Temple and Schur bounds for Fe₃ as a sulfide-bridged linear trimer

Site 1 is Fe²⁺ (s = 2); sites 2, 3 are Fe³⁺ (s = 5/2). H = Σ J Sᵢ·Sⱼ over 3 bonds (model values, cm⁻¹):
J = 400 on 2–3
J = 250 on 1–3
J = 200 on 1–2
Bound E(S), the lowest energy of total spin S, and find the ground state's spin.

Bounds are rounded outwards (lower ones down, upper ones up), and the terms of Schur's sum are rounded up. Errors and differences come from the printed numbers.

With S(…) summing spins, H is H₀ = 400 S₂·S₃ + 200 S₁·S(2,3) plus V = 50 S₁·S₃. If S(2,3) has spin a, H₀ has Kambe's levels ε = 100 a(a+1) + 100 S(S+1) − 4100. Also 50 S₁·S₃ ≥ −50×2×(5/2 + 1) = −350.

By Weyl, a sector's nth level is at least its nth ε − 350; ρ is this bound for n = 2. Its first Kambe state has ⟨H⟩ = η ≥ E, where each bond of V adds J × projection factors × the dot product of the groups it joins. V's squared elements w to other states follow from 6j symbols, and only nonzero ones are listed. Temple gives E ≥ η − Σw/(ρ − η) if η < ρ. The Schur complement gives E ≥ L if L < ρ and Σ w/(ε − 350 − L) ≤ η − L.

S = 1, 3 multiplets: a = 1 at ε = −3700, 2 at −3300, 3 at −2700.
  η = −3700 + 50×(1/2)×(−3) = −3775, and ρ = −3650.
  To a = 2 at −3300: w = 50²×24/5 = 12000
  Temple: E ≥ −3775 − 12000/125 ≥ −3871.0.
  Schur: L = −3838.7 works, as 12000/188.7 ≤ 63.594 ≤ 63.7.

S = 0, 1 multiplet: a = 2 at ε = −3500.
  η = −3500 + 50×(1/2)×(−6) = −3650, which is E.

S = 2, 5 multiplets: a = 0 at ε = −3500, 1 at −3300, 2 at −2900, 3 at −2300, …
  η = −3500 + 0 = −3500, and ρ = −3650.
  To a = 1 at −3300: w = 50²×35/2 = 43750
  Temple fails, as η ≥ ρ.
  Schur: L = −3797.3 works, as 43750/147.3 ≤ 297.02 ≤ 297.3.

Diagonalization certifies −3807.04 ≤ E(1) ≤ −3807.03. Errors from that upper end, relative to η − E ≈ −3775 + 3807.03 = 32.03, with Schur and Ritz keeping the lowest Kambe states exactly:
  Weyl: ≥ −4050 (759%)
  Temple: ≥ −3871.0 (200%)
  1 state: ≥ −3838.7 (98.9%), ≤ −3775 (100%)
  2 states: ≥ −3807.16 (0.41%), ≤ −3806.45 (1.8%)
With the true second level, about −3405.84, in place of ρ, Temple's formula would give −3775 − 12000/369.16 ≈ −3807.51, an error of 1.5%.

For other spins Weyl gives E(3) ≥ −3050 from a = 1, E(4) ≥ −1850 from a = 2, E(5) ≥ −250 from a = 3, and no less for the rest. So S = 1 is lowest, by between −3797.3 + 3807.03 = 9.73 and −3650 + 3807.04 = 157.04 cm⁻¹.